Effective mass along ∇x from the ground state's density, in a hexagonal lattice with space group P3̄1m

In the infinite continuum, H = −∇² + (∇²√ρ)/√ρ has ground state √ρ, where

ρ = 1 − 0.15 C₁ + 0.1 C₂
C₁ = cos x + cos y + cos(x − y)
C₂ = cos(2x − y + z) + cos(x − 2y − z) + cos(x + y − z)

The coordinates are the phases of the reciprocal basis vectors, in which ∇² = ∂x² + ∂x∂y + ∂y² + 1.5∂z². For small k along ∇x the lowest band is φ|k|². Bound φ = m/m*, which is also a mean-field condensate's superfluid fraction at this density.

Bounds are rounded outwards (lower ones down, upper ones up). Percentages come from the printed numbers.

For periodic u, the state √ρ exp(iκ(x + u)) has energy κ²J, where J = ⟨ρ|∇(x + u)|²⟩ is a mean over the cell. The best u is exact to order κ², so φ = min J. Subdivision and a term-by-term estimate prove 0.25 ≤ ρ ≤ 1.53, so φ ≥ 0.25. By Cauchy–Schwarz, any conserved current also gives a lower bound. A uniform one gives φ ≥ 1/⟨1/ρ⟩ ≥ 0.93. At fixed x, ρ averages to 1 − 0.15 cos x, so the best u(x) gives the harmonic mean of that, φ ≤ 0.989.

Any u has a residual r = ∇·ρ∇(x + u), and correcting it would lower J by exactly ⟨r (−∇·ρ∇)⁻¹ r⟩. Replacing ρ there by its extremes puts the minimum between J − R/0.25 and J − R/1.53, where R = ⟨r (−∇²)⁻¹ r⟩. These 19 waves are needed, with −∇²f = tf:

wave | t | mean square
f₁ = sin x | 1 | 1/2
f₂ = sin y + sin(x − y) | 1 | 1
f₃ = sin(2x − y + z) + sin(x + y − z) | 4.5 | 1
f₄ = sin x cos z | 2.5 | 1/4
f₅ = sin(y − z) + sin(x − y + z) | 2.5 | 1
f₆ = sin(y + z) + sin(x − y − z) | 2.5 | 1
f₇ = sin(2x − y) + sin(x + y) | 3 | 1
f₈ = sin 2x | 4 | 1/2
f₉ = sin 2y + sin(2x − 2y) | 4 | 1
f₁₀ = sin 2x cos z | 5.5 | 1/4
f₁₁ = sin(2y − z) + sin(2x − 2y + z) | 5.5 | 1
f₁₂ = sin(2y + z) + sin(2x − 2y − z) | 5.5 | 1
f₁₃ = sin(3x − y + z) + sin(2x + y − z) | 8.5 | 1
f₁₄ = sin(3x − 2y + z) + sin(x + 2y − z) | 8.5 | 1
f₁₅ = sin(2x − 3y − z) − sin(x − 3y − z) | 8.5 | 1
f₁₆ = sin 3x | 9 | 1/2
f₁₇ = sin 3y + sin(3x − 3y) | 9 | 1
f₁₈ = sin(2x − y − 2z) + sin(x + y + 2z) | 9 | 1
f₁₉ = sin(4x − 2y + 2z) + sin(2x + 2y − 2z) | 18 | 1

∇x·∇C₁ = −f₁ − 0.5 f₂ and ∇x·∇C₂ = −1.5 f₃. So u = 0 has r = 0.15 f₁ + 0.075 f₂ − 0.15 f₃ and R = 0.15²×(1/2)/1 + 0.075²×1/1 + 0.15²×1/4.5 ≈ 0.02188, giving 0.912 ≤ φ ≤ 0.986, which gains nothing from below. Next vary u in f₁, f₂ and f₃.

−∇·(C₁∇f₁) = (1/4) f₂ + (3/4) f₇ + f₈
−∇·(C₂∇f₁) = (1/4) f₅ + (1/2) f₁₂ + (5/4) f₁₃
−∇·(C₁∇f₂) = (1/2) f₁ − (1/4) f₂ + (3/4) f₇ + f₉
−∇·(C₂∇f₂) = (1/2) f₄ − (1/4) f₆ + f₁₀ − (1/2) f₁₁ + (5/4) f₁₄ + (5/4) f₁₅
−∇·(C₁∇f₃) = 3 f₄ + (3/2) f₅ + (9/2) f₁₀ + (9/4) f₁₁ + 3 f₁₃ + 3 f₁₄
−∇·(C₂∇f₃) = (9/2) f₁₆ + (9/4) f₁₇ + (9/4) f₁₈ + (9/2) f₁₉

With coefficients c₁, c₂ and c₃, J = 1 − 0.15 c₁ − 0.15 c₂ + 0.3 c₃ + 0.5 c₁² − 0.075 c₁c₂ + 1.0375 c₂² + 4.5 c₃². Near its minimum, u = 0.16 f₁ + 0.08 f₂ − 0.03 f₃ has J ≈ 0.97753 and
r = −0.004 f₁ − 0.002 f₂ − 0.015 f₃ − 0.0175 f₄ − 0.01075 f₅ + 0.002 f₆ + 0.027 f₇ + 0.024 f₈ + 0.012 f₉ − 0.02825 f₁₀ − 0.006125 f₁₁ − 0.008 f₁₂ − 0.0335 f₁₃ − 0.0235 f₁₄ − 0.01 f₁₅ + 0.0135 f₁₆ + 0.00675 f₁₇ + 0.00675 f₁₈ + 0.0135 f₁₉.
Then R ≈ 0.000785 (its largest parts being 31% from f₇, 17% from f₁₃ and 9.2% from f₈), so 0.9743 ≤ φ ≤ 0.9771. The best u has the symmetry of ∇x·∇ρ, and all such waves up to a cutoff give:

symmetrized waves in u | J ≤ | φ ≥ | φ ≤ | width/(1 − φ) | time
10 with t ≤ 4.5 | 0.9770 | 0.9755 | 0.9768 | 5.5% | 1 ms
25 with t ≤ 8.5 | 0.97663 | 0.97629 | 0.97657 | 1.2% | 0.9 ms
56 with t ≤ 14.5 | 0.976546 | 0.976458 | 0.976532 | 0.32% | 2 ms
129 with t ≤ 26.5 | 0.9765189 | 0.9765148 | 0.9765183 | 0.015% | 5 ms
291 with t ≤ 44.5 | 0.97651745 | 0.97651716 | 0.97651741 | 0.0011% | 7 ms

So 1.02404728 ≤ m*/m ≤ 1.02404755. Second order in ρ − 1 gives 1 − 0.02188, which is provably too high, by about 6.8% of 1 − φ. Along ∇z, φ lies in [0.9947, 0.9948], so that direction is lighter.

Changing the modulation gives:

ρ | second order | certified φ
1 − 0.075 C₁ + 0.05 C₂ | 0.9945 | [0.9944, 0.9945]
1 + 0.075 C₁ − 0.05 C₂ | 0.9945 | [0.9945, 0.9946]
1 + 0.1 C₂ | 0.9950 | [0.9949, 0.9950]
1 − 0.15 C₁ | 0.9831 | [0.9820, 0.9821]